Temple and Schur bounds for Fe₄ as a sulfide-bridged cubane

All 4 sites are Fe²⁺ (s = 2). H = Σ J Sᵢ·Sⱼ over 6 bonds (model values, cm⁻¹):
J = 170 on 2–3
J = 150 on 1–3, 1–4, 2–4, 3–4
J = 130 on 1–2
Bound E(S), the lowest energy of total spin S, and find the ground state's spin.

Bounds are rounded outwards (lower ones down, upper ones up), and the squared elements w and the terms of Schur's sum are rounded up. Errors and differences come from the printed numbers.

With S(…) summing spins, H is H₀ = 130 S₁·S₂ + 150 S(1,2)·S₄ + 150 S(1,2,4)·S₃ plus V = 20 S₂·S₃. If S(1,2) and S(1,2,4) have spins a and b, H₀ has Kambe's levels ε = −10 a(a+1) + 75 S(S+1) − 1680. Also 20 S₂·S₃ ≥ −20×2×(2 + 1) = −120.

By Weyl, a sector's nth level is at least its nth ε − 120; ρ is this bound for n = 2. Its first Kambe state has ⟨H⟩ = η ≥ E, where each bond of V adds J × projection factors × the dot product of the groups it joins. V's squared elements w to other states follow from 6j symbols, and only nonzero ones are listed. Temple gives E ≥ η − Σw/(ρ − η) if η < ρ. The Schur complement gives E ≥ L if L < ρ and Σ w/(ε − 120 − L) ≤ η − L.

S = 0, 5 multiplets: (a, b) = (4, 2) at ε = −1880, (3, 2) at −1800, (2, 2) at −1740, (1, 2) at −1700, …
  η = −1880 + 20×(5/6)×(−6) = −1980, and ρ = −1920.
  To (3, 2) at −1800: w = 20²×9/7 < 514.3
  Temple: E ≥ −1980 − 514.3/60 ≥ −1988.58.
  Schur: L = −1987.61 works, as 514.3/67.61 ≤ 7.607 ≤ 7.61.

S = 1, 12 multiplets: (a, b) = (4, 2) at ε = −1730, (4, 3) at −1730, (3, 1) at −1650, (3, 2) at −1650, …
  η = −1730 + 20×(5/6)×(−5) = −5440/3, between −1813.334 and −1813.333. The lowest ε is degenerate, so Weyl's E ≥ −1850 stands.

Diagonalization certifies −1984.4215 ≤ E(0) ≤ −1984.4214. Errors from that upper end, relative to η − E ≈ −1980 + 1984.4214 = 4.4214, with Schur and Ritz keeping the lowest Kambe states exactly:
  Weyl: ≥ −2000 (352%)
  Temple: ≥ −1988.58 (94%)
  1 state: ≥ −1987.61 (72%), ≤ −1980 (100%)
  2 states: ≥ −1984.62 (4.5%), ≤ −1984.14 (6.4%)
  3 states: ≥ −1984.4313 (0.22%), ≤ −1984.405 (0.37%)
  4 states: ≥ −1984.4222 (0.018%), ≤ −1984.4204 (0.023%)
Second-order perturbation theory, −1980 − 514.3/80 ≈ −1986.43, is too low by 45% of η − E.

For other spins Weyl gives E(2) ≥ −1550 from (4, 2), E(3) ≥ −1100 from (4, 2), E(4) ≥ −500 from (4, 2), and no less for the rest. So S = 0 is lowest, by between −1850 + 1984.4214 = 134.4214 and −1813.333 + 1984.4215 = 171.0885 cm⁻¹.